Temple and Lehmann bounds for the Cornell potential for bottomonium in the s wave

In the continuum in three dimensions, H = −0.2∇² + V(r), in GeV and GeV⁻¹, for two quarks of mass 5, with V(r) = −0.6/r + 0.2r. Bound the lowest level E with ℓ = 0, using N-term polynomials in r times r e^(−1.75r) or in r² times r e^(−0.9r²) as reduced radial functions. Errors are relative to the kinetic energy.

Bounds are rounded outwards (lower ones down, upper ones up), and Temple's parameter ρ is rounded down. Errors and the gap come from the printed numbers.

Temple's bound, E ≥ ⟨H⟩ − σ²/(ρ − ⟨H⟩) with σ² = ⟨H²⟩ − ⟨H⟩², follows from (H − E)(H − ρ) ≥ 0. It needs a ρ above ⟨H⟩ and no higher than the rest of this sector's spectrum. Interval arithmetic shows V ≥ 0.6079 − 1.062/r. That Coulomb potential, a constant plus 0.2[−b/r] with b = 5.31, adds 0.2[−b²/(2n + 2)²] to that constant for n nodes. It therefore has its second level at 0.6079 + 0.2[−(5.31/4)²] ≈ 0.2554, so take ρ = 0.25. For reference, node counting gives −0.269376425 < E < −0.269376424, with a kinetic energy near 0.603. The tables give the N-term Ritz upper bound, that state's variance and Temple bound, and Lehmann's lower bound. Brackets give errors from the middle of the node count's interval.

For u = r e^(−1.75r), Hu/u = 0.1/r − 0.6125 + 0.2r. ⟨1/r⟩ = 7/4 = 1.75 and ⟨r⟩ = 6/7 ≈ 0.857143, so ⟨H⟩ ≈ −0.266071. The square is 0.01/r² − 0.1225/r + 0.41515625 − 0.245r + 0.04r², so ⟨H²⟩ ≈ 0.06125 − 0.21438 + 0.41516 − 0.21000 + 0.03918 ≈ 0.09121 and σ² ≈ 0.02042. Temple subtracts 0.02042/0.5161 ≈ 0.03957.
With u normalized and ru added, the matrices of 1, H and H² are S ≈ [[1, 0.857143], [0.857143, 0.979592]], H ≈ [[−0.266071, −0.229082], [−0.229082, −0.0344023]] and G ≈ [[0.0912149, −0.0156751], [−0.0156751, 0.446929]]. From the unrounded entries, Ritz's equation is λ² − 0.398810λ − 0.176910 ≈ 0. Lehmann's bound, the best Temple bound in the span, is the root below ρ of det(G − ρH − λ(H − ρS)), here λ² − 4.62007λ − 1.33729 ≈ 0.
N | Ritz | its σ² | its Temple bound | Lehmann
1 | −0.2660 (0.56%) | 0.0204 | −0.306 (6.1%) | −0.306 (6.1%)
2 | −0.26607 (0.55%) | 0.0196 | −0.305 (5.9%) | −0.2733 (0.65%)
3 | −0.26925 (0.021%) | 0.000323 | −0.26988 (0.084%) | −0.26955 (0.029%)
4 | −0.269365 (0.0019%) | 0.000220 | −0.26979 (0.069%) | −0.269452 (0.013%)
6 | −0.269376328 (0.000016%) | 2.44×10⁻⁷ | −0.26937680 (0.000062%) | −0.26937670 (0.000046%)
8 | −0.2693764179 (1.1×10⁻⁶%) | 1.39×10⁻⁷ | −0.26937669 (0.000044%) | −0.269376463 (6.4×10⁻⁶%)
At N = 8 (0.1 s), the Ritz state's innermost 1% of probability carries 81% of σ², and its outermost 1% carries 6%. The node count's ρ = 0.414 would take Lehmann's bound to −0.269376451 (4.4×10⁻⁶%).

For u = r e^(−0.9r²), Hu/u = −0.6/r + 1.08 + 0.2r − 0.648r². ⟨1/r⟩ = 1.2√5/√π ≈ 1.51388, ⟨r⟩ = 2√5/(3√π) ≈ 0.841044 and ⟨r²⟩ = 5/6 ≈ 0.833333, so ⟨H⟩ ≈ −0.200119. The square is 0.36/r² − 1.296/r + 0.9264 + 1.2096r − 1.35968r² − 0.2592r³ + 0.419904r⁴, so ⟨H²⟩ ≈ 1.29600 − 1.96199 + 0.92640 + 1.01733 − 1.13307 − 0.24222 + 0.48600 ≈ 0.38845 and σ² ≈ 0.34840. Temple subtracts 0.34840/0.45012 ≈ 0.7740.
Adding r²u gives S ≈ [[1, 0.833333], [0.833333, 1.15741]], H ≈ [[−0.200119, −0.167728], [−0.167728, 0.209135]] and G ≈ [[0.388452, 0.13858], [0.13858, 0.49532]]. From the unrounded entries, Ritz's equation is λ² − 0.555255λ − 0.151166 ≈ 0. Lehmann's is λ² − 0.938382λ − 1.53519 ≈ 0.
N | Ritz | its σ² | its Temple bound | Lehmann
1 | −0.200 (12%) | 0.3484 | −0.975 (117%) | −0.975 (117%)
2 | −0.200 (12%) | 0.3476 | −0.973 (117%) | −0.856 (97%)
3 | −0.240 (4.9%) | 0.319 | −0.892 (103%) | −0.664 (65%)
4 | −0.242 (4.5%) | 0.328 | −0.909 (106%) | −0.644 (62%)
6 | −0.253 (2.7%) | 0.317 | −0.884 (102%) | −0.583 (52%)
8 | −0.258 (1.9%) | 0.3054 | −0.860 (98%) | −0.559 (48%)
At N = 8 (0.1 s), the Ritz state's innermost 1% of probability carries 82% of σ², and its outermost 1% carries 1%.

With ρ = 0.25, the tables give at best −0.269376463 ≤ E ≤ −0.2693764179, a gap of 7.5×10⁻⁶%.